Casimir bounds for Cu₆Ni₃ as a ring of 9 with third-neighbour bonds

Sites 1, 4, 7 are Ni²⁺ (s = 1); sites 2, 3, 5, 6, 8, 9 are Cu²⁺ (s = 1/2). H = Σ J Sᵢ·Sⱼ over 18 bonds (model values, cm⁻¹):
J = 60 on 1–2, 1–9, 3–4, 4–5, 6–7, 7–8
J = 30 on 2–3, 2–5, 2–8, 3–6, 3–9, 5–6, 5–8, 6–9, 8–9
J = −4 on 1–4, 1–7, 4–7
Bound E₀, the lowest of its 1728 energies, by splitting H into solvable pieces.

Bounds are rounded outwards (lower ones down, upper ones up). Gaps, the slack and its shares come from the printed numbers.

If H is a sum of pieces, E₀ is at least the sum of their lowest eigenvalues. S(A) sums the spins on the sites A, so S(A)² = Σ s(s+1) + 2Σ Sᵢ·Sⱼ. Two such spins of sizes a and b, coupled to c (written a ⊗ b → c), have S(A)·S(B) = [c(c+1) − a(a+1) − b(b+1)]/2. Images are under the 6 symmetries generated by (1 4)(2 3)(5 9)(6 8) and (1 7)(2 6)(3 5)(8 9).

Minimizing each bond, E₀ ≥ −6×60×(1/2)×(1 + 1) − 3×4×1×1 − 9×30×(1/2)×(1/2 + 1) = −574.5. That would need S₂·S(1,3,5,8) = −1 − 3×0.75 = −3.25, below its minimum −1.75.

A star is a site with some of its neighbours. A linear program shares the couplings among stars:
  15 S₂·S(1,3,5,8) ≥ −15×(1/2)×(5/2 + 1) = −26.25 [6 images]
  45 S₁·S(2,9) ≥ −45×1×(1 + 1) = −90; likewise S₄·S(3,5) and S₇·S(6,8)
  −4 S₁·S₄ ≥ −4×1×1 = −4; likewise S₁·S₇ and S₄·S₇
Pairs in several pieces get their full J: 45 + 15 = 60 on 1–2; 2×15 = 30 on 2–3, 2–5 (and pairs equivalent by symmetry). So E₀ ≥ −6×26.25 − 3×90 − 3×4 = −439.5. Triangles such as S(1,4,7)² gain nothing. Bicliques such as S(1,3)·S(2,4,9) gain nothing.

S(A)², S(B)² and S(A)·S(B) commute, so mixed pieces are solvable too, bonded or not:
  −2.4 S(1,2)·S(3,4,5) + 11.9 S(1,2)² + 0.8 S(3,4,5)² is least at 1/2 ⊗ 0 → 1/2: −2.4×0 + 11.9×0.75 + 0.8×0 = 8.925 [6 images]
  −1.6 S₂·S(4,6,7,9) + 0.2 S(4,6,7,9)² is least at 1/2 ⊗ 2 → 5/2: −1.6×1 + 0.2×6 = −0.4 [6 images]
  −0.4 S(1,2)·S(3,8) + 0.2 S(1,2)² + 0.1 S(3,8)² is least at 1/2 ⊗ 1 → 3/2: −0.4×0.5 + 0.2×0.75 + 0.1×2 = 0.15 [6 images]
  14.4 S₂·S(1,5,8) + 1.8 S(1,5,8)² is least at 1/2 ⊗ 2 → 3/2: 14.4×(−1.5) + 1.8×6 = −10.8 [6 images]
  −2.8 S₁·S(3,8) + 1.4 S(3,8)² is least at 1 ⊗ 1 → 2: −2.8×1 + 1.4×2 = 0 [3 images]
  17.8 S₂·S(1,3) + 2.8 S(1,3)² is least at 1/2 ⊗ 3/2 → 1: 17.8×(−1.25) + 2.8×3.75 = −11.75 [6 images]
Pairs in several pieces get their full J: 23.8 + 17.8 + 14.4 + 2×1.6 + 2×0.4 = 60 on 1–2; 5.6 + 3.6 + 2×0.4 − 2×0.4 − 1.6 − 2×2.4 − 2.8 = 0 on 1–3; 2×0.4 − 2×2.4 = −4 on 1–4; 3.6 + 0.4 − 1.6 − 2.4 = 0 on 1–5; 2×17.8 − 2×0.4 − 2×2.4 = 30 on 2–3; 2×14.4 + 3.6 + 0.4 − 0.4 − 2.4 = 30 on 2–5; 2.8 + 2×0.2 − 2×1.6 = 0 on 2–6; 2×1.6 − 2×1.6 = 0 on 2–9 (and pairs equivalent by symmetry). Subtract the squares' s(s+1) terms, 107.4×2 + 132.6×0.75 = 314.25. So E₀ ≥ 6×8.925 − 6×0.4 + 6×0.15 − 6×10.8 − 6×11.75 − 314.25 = −397.5.

Any state's mean energy bounds E₀ from above. A collinear state with 2, 4, 7, 9 down frustrates 1–4, 1–7, 3–6, 5–6, 5–8 and gives −6×30 − 6×7.5 − 4 + 2×4 + 3×7.5 = −198.5. In a coupled state Sᵢ acts as gᵢS(A) (projection theorem), with g = 1 at first. Joining A to B adds the energy K times the product S(A)·S(B), where K = Σ J gᵢgⱼ over the bonds between them:
  Align S(2,9) to 1: g = 1/2.
  Align S(3,5) to 1: g = 1/2.
  Align S(6,8) to 1: g = 1/2.
  S(3,5) with S₄, 1 ⊗ 1 → 0: product (0 − 2 − 2)/2 = −2, K = 2×60×(1/2) = 60, energy −120.
  S₁ with S(2,9), 1 ⊗ 1 → 0: product (0 − 2 − 2)/2 = −2, K = 2×60×(1/2) = 60, energy −120.
  S(6,8) with S₇, 1 ⊗ 1 → 0: product (0 − 2 − 2)/2 = −2, K = 2×60×(1/2) = 60, energy −120.
So E₀ ≤ −3×120 = −360, with S = 0.

method | certified E₀ | relative gap to −371.75
18 bonds | ≥ −574.50 | 55%
+ 99 stars | ≥ −439.50 | 18%
+ 3 triangles | ≥ −439.50 | 18%
+ 27 bicliques | ≥ −439.50 | 18%
33 pieces as above | ≥ −397.50 | 6.9%
best mixed pieces found (0.1 s) | ≥ −397.19 | 6.8%
SDP, ⟨O†O⟩ ≥ 0 for O linear in the spins (8 moments, <0.1 s) | ≥ −541.50 | 46%
SDP, O quadratic (97 moments, <0.1 s) | ≥ −372.55 | 0.22%
collinear | ≤ −198.50 | 47%
coupled | ≤ −360.00 | 3.2%
diagonalization (blocks ≤ 105, <0.1 s) | −371.76 to −371.75 | 0

Uncertified ⟨Sᵢ·Sⱼ⟩, averaged over images, in the ground state (coupled state in brackets): −0.971 (−1.000) on 1–2, −0.327 (0.000) on 1–4, −0.114 (0.000) on 2–3, −0.088 (0.000) on 2–5. The last split's slack, −371.75 + 397.5 = 25.75, divides among its pieces by how far their means in that state (from unrounded correlations) exceed their minima:
piece | mean | minimum | share with images
14.4 S₂·S(1,5,8) + 1.8 S(1,5,8)² | −9.45 | −10.8 | 31%
17.8 S₂·S(1,3) + 2.8 S(1,3)² | −10.6 | −11.75 | 27%
−2.4 S(1,2)·S(3,4,5) + 11.9 S(1,2)² + 0.8 S(3,4,5)² | 9.81 | 8.925 | 21%
−2.8 S₁·S(3,8) + 1.4 S(3,8)² | 0.98 | 0 | 11%
−1.6 S₂·S(4,6,7,9) + 0.2 S(4,6,7,9)² | −0.08 | −0.4 | 7%
−0.4 S(1,2)·S(3,8) + 0.2 S(1,2)² + 0.1 S(3,8)² | 0.24 | 0.15 | 2%
Rounding makes the shares total 99%.

Diagonalization finds S = 0 for the ground state. It puts other total spins, led by 1, above −326.18, so at least 45.57 cm⁻¹ higher.